Where Temple's bound loses for ¹Σ⁺, ³Σ⁺ and ³Π in BHe₂⁷⁺ (line with spacings R and 3R/2, R = 0.8 bohr)

Two electrons move in the continuum around fixed nuclei: He(1), B and He(2) lie on a line in that order, with spacings R and 3R/2, where R = 0.8. In atomic units Ĥ = h₁ + h₂ + 1/r₁₂, with h = −∇²/2 − 2/r_He(1) − 5/r_B − 2/r_He(2). Energies omit the nuclear repulsion, 10/0.8 + 10/1.2 + 4/2 ≈ 22.833. The point group is C∞v, of whose rotations about the z axis only multiples of 45° are used to sort the states. In each of the sectors ¹Σ⁺ (totally symmetric), ³Σ⁺ and ³Π (transforming like x), the levels are E₀ ≤ E₁ ≤ …, with each multiplet counted once. How is a trial function's residual spread over kinetic energy, and what does weighting it gain?

Bounds are rounded outwards (lower ones and ρ down, upper ones up), and gaps and percentages come from the printed numbers. Gaps, w and w·m are rounded up, and shares of ‖r‖² down.

Certified lower bounds on the levels of h include −16.692 (1σ), −8.285 (2σ), −7.227 (3σ), −6.485 (1π), −4.991 (4σ), −4.160 (2π) and −3.431 (3π). Their sums bound the levels of Ĥ, as the repulsion is positive. Bazley's projection, 1/r₁₂ ≥ (Q r₁₂ Q)⁻¹ with Q spanned by the pairs of 44 orbitals, restores part of it:

sector | some low configurations without repulsion | Bazley's E₀ ≥ | Bazley's E₁ ≥
¹Σ⁺ | (1σ)² −33.384, 1σ 2σ −24.977, 1σ 3σ −23.919 | −30.666 | −23.599
³Σ⁺ | 1σ 2σ −24.977, 1σ 3σ −23.919, 1σ 4σ −21.683 | −23.770 | −22.947
³Π | 1σ 1π −23.177, 1σ 2π −20.852, 1σ 3π −20.123 | −21.970 | −20.076

For a normalized ψ of K symmetrized correlated Gaussians, λ = ⟨Ĥ⟩ is an upper bound and r = (Ĥ − λ)ψ is the residual. If λ < ρ ≤ E₁, then (Ĥ − E₀)(Ĥ − ρ) ≥ 0, which gives Temple's E₀ ≥ λ − ‖r‖²/(ρ − λ). Even with half its kinetic energy, h is certified to stay above −32. So with T the electrons' kinetic energy and any s > 0, Ĥ + c ≥ (T + s)/2 for c = 64 + s/2. Dividing the product by Ĥ + c discounts the residual's short wavelengths, and gives the weighted bound E₀ ≥ λ − μ(ρ + c)/(ρ − λ) for a certified μ ≥ 2⟨r|(T + s)⁻¹|r⟩. Both norms are rounded up far enough to cover the rounding of λ.

Both norms come from m(t) = ⟨r|exp(−tT)|r⟩, in which kinetic energies above about 1/t are damped: ‖r‖² = m(0), and μ must be at least 2∫exp(−st)m(t)dt over t > 0. That integrand is convex, so trapezoids overestimate it, and any μ ≥ Σ w·m will do. The weight w is exp(−st) times the lengths of the intervals beside t, with 2/s for the unbounded one. Each sector's first table has m for several bases, and that sum for the largest, all rounded up. Its second compares some smaller bases' gaps with their error, estimated by the height δ of their λ above the best one.

¹Σ⁺ has ρ = −23.599, s = 20 and c = 74:

t | m, K = 16 | m, K = 64 | m, K = 256 | w | w·m
0 | 61.9 | 8.56 | 2.42 | 5.00×10⁻⁸ | 1.21×10⁻⁷
5×10⁻⁸ | not computed | not computed | 0.361 | 2.00×10⁻⁷ | 7.22×10⁻⁸
2×10⁻⁷ | not computed | not computed | 0.0661 | 9.50×10⁻⁷ | 6.28×10⁻⁸
1×10⁻⁶ | not computed | 1.23 | 0.00935 | 4.80×10⁻⁶ | 4.49×10⁻⁸
5×10⁻⁶ | not computed | 0.470 | 0.00256 | 1.90×10⁻⁵ | 4.87×10⁻⁸
2×10⁻⁵ | 16.7 | 0.197 | 0.00106 | 9.50×10⁻⁵ | 1.01×10⁻⁷
0.0001 | 4.65 | 0.0573 | 0.000408 | 0.000480 | 1.96×10⁻⁷
0.0005 | 1.38 | 0.0148 | 0.000157 | 0.00189 | 2.97×10⁻⁷
0.002 | 0.402 | 0.00441 | 5.13×10⁻⁵ | 0.00913 | 4.69×10⁻⁷
0.01 | 0.0831 | 0.000929 | 8.21×10⁻⁶ | 0.0393 | 3.23×10⁻⁷
0.05 | 0.0119 | 0.000116 | 7.19×10⁻⁷ | 0.0516 | 3.72×10⁻⁸

The sum is at most 1.78×10⁻⁶. With μ = 1.78×10⁻⁶ and λ = −30.4197566 the gap is 1.78×10⁻⁶·50.401/6.8207566 ≤ 0.0000132, against Temple's 2.42/6.8207566 ≤ 0.355. So E₀ ∈ [−30.4197698, −30.4197566].

K | λ | δ | ‖r‖² | μ | Temple gap/δ | weighted gap/δ
1 | −28.161 | 2.26 | 340 | 3.75 | 33 | 18
2 | −29.855 | 0.565 | 299 | 1.13 | 85 | 16
4 | −30.246 | 0.174 | 206 | 0.321 | 178 | 14
8 | −30.382 | 0.0378 | 104 | 0.0770 | 406 | 15

³Σ⁺ has ρ = −22.947, s = 20 and c = 74:

t | m, K = 16 | m, K = 64 | m, K = 256 | w | w·m
0 | 72.1 | 16.3 | 2.61 | 1.00×10⁻⁶ | 2.61×10⁻⁶
1×10⁻⁶ | not computed | not computed | 0.121 | 5.00×10⁻⁶ | 6.05×10⁻⁷
5×10⁻⁶ | not computed | 3.73 | 0.0370 | 1.90×10⁻⁵ | 7.03×10⁻⁷
2×10⁻⁵ | not computed | 1.36 | 0.0132 | 9.50×10⁻⁵ | 1.26×10⁻⁶
0.0001 | 18.7 | 0.456 | 0.00472 | 0.000480 | 2.27×10⁻⁶
0.0005 | 5.91 | 0.133 | 0.00165 | 0.00189 | 3.12×10⁻⁶
0.002 | 2.52 | 0.0476 | 0.000592 | 0.00913 | 5.41×10⁻⁶
0.01 | 0.600 | 0.0112 | 0.000123 | 0.0393 | 4.84×10⁻⁶
0.05 | 0.0814 | 0.00143 | 1.03×10⁻⁵ | 0.0516 | 5.32×10⁻⁷

The sum is at most 2.14×10⁻⁵. With μ = 2.14×10⁻⁵ and λ = −23.74638 the gap is 2.14×10⁻⁵·51.053/0.79938 ≤ 0.00137, against Temple's 2.61/0.79938 ≤ 3.27. So E₀ ∈ [−23.74775, −23.74638].

K | λ | δ | ‖r‖² | μ | Temple gap/δ | weighted gap/δ
4 | −23.273 | 0.473 | 143 | 0.367 | 927 | 122
8 | −23.562 | 0.184 | 110 | 0.232 | 972 | 105
16 | −23.702 | 0.0444 | 72.1 | 0.0783 | 2151 | 119

³Π has ρ = −20.076, s = 20 and c = 74 (its Gaussians also reach ³Φ, which Bazley's bound puts above −18.682):

t | m, K = 16 | m, K = 64 | m, K = 256 | w | w·m
0 | 32.9 | 9.92 | 3.54 | 1.00×10⁻⁶ | 3.54×10⁻⁶
1×10⁻⁶ | not computed | not computed | 0.166 | 5.00×10⁻⁶ | 8.30×10⁻⁷
5×10⁻⁶ | not computed | 1.20 | 0.0452 | 1.90×10⁻⁵ | 8.59×10⁻⁷
2×10⁻⁵ | 8.58 | 0.485 | 0.0186 | 9.50×10⁻⁵ | 1.77×10⁻⁶
0.0001 | 2.98 | 0.142 | 0.00749 | 0.000480 | 3.60×10⁻⁶
0.0005 | 1.24 | 0.0411 | 0.00283 | 0.00189 | 5.35×10⁻⁶
0.002 | 0.492 | 0.0168 | 0.00104 | 0.00913 | 9.50×10⁻⁶
0.01 | 0.136 | 0.00409 | 0.000269 | 0.0393 | 1.06×10⁻⁵
0.05 | 0.0238 | 0.000495 | 3.90×10⁻⁵ | 0.0516 | 2.02×10⁻⁶

The sum is at most 3.81×10⁻⁵. With μ = 3.81×10⁻⁵ and λ = −21.94960 the gap is 3.81×10⁻⁵·53.924/1.87360 ≤ 0.00110, against Temple's 3.54/1.87360 ≤ 1.89. So E₀ ∈ [−21.95070, −21.94960].

K | λ | δ | ‖r‖² | μ | Temple gap/δ | weighted gap/δ
2 | −21.408 | 0.542 | 174 | 0.805 | 241 | 60
4 | −21.788 | 0.162 | 125 | 0.239 | 451 | 46
8 | −21.899 | 0.0506 | 77.5 | 0.0807 | 840 | 47
16 | −21.939 | 0.0106 | 32.9 | 0.0164 | 1666 | 45

At most 2.72 m(t) of ‖r‖² can lie at kinetic energies T < 1/t, so the rest lies higher. That share is shown for the largest basis, using a lower bound on its ‖r‖². The table also gives the factors by which the error and the two norms fall as K grows, and the enclosure's width relative to the ionization energy (the ion's ground energy, from a separate trial function, less this level's upper bound: −16.688 + 30.419 = 13.731 for ¹Σ⁺, −16.688 + 23.746 = 7.058 for ³Σ⁺, −16.688 + 21.949 = 5.261 for ³Π).

sector | share of ‖r‖² | K | δ falls by | μ by | ‖r‖² by | width | seconds for the largest basis
¹Σ⁺ | 1 − 2.72·0.0661/2.41 ≥ 92% at T > 5000000 | 2 → 8 | 15 | 15 | 2.9 | 0.000096% | 42
³Σ⁺ | 1 − 2.72·0.121/2.60 ≥ 87% at T > 1000000 | 4 → 16 | 11 | 4.7 | 2.0 | 0.019% | 42
³Π | 1 − 2.72·0.166/3.53 ≥ 87% at T > 1000000 | 4 → 16 | 15 | 15 | 3.8 | 0.021% | 58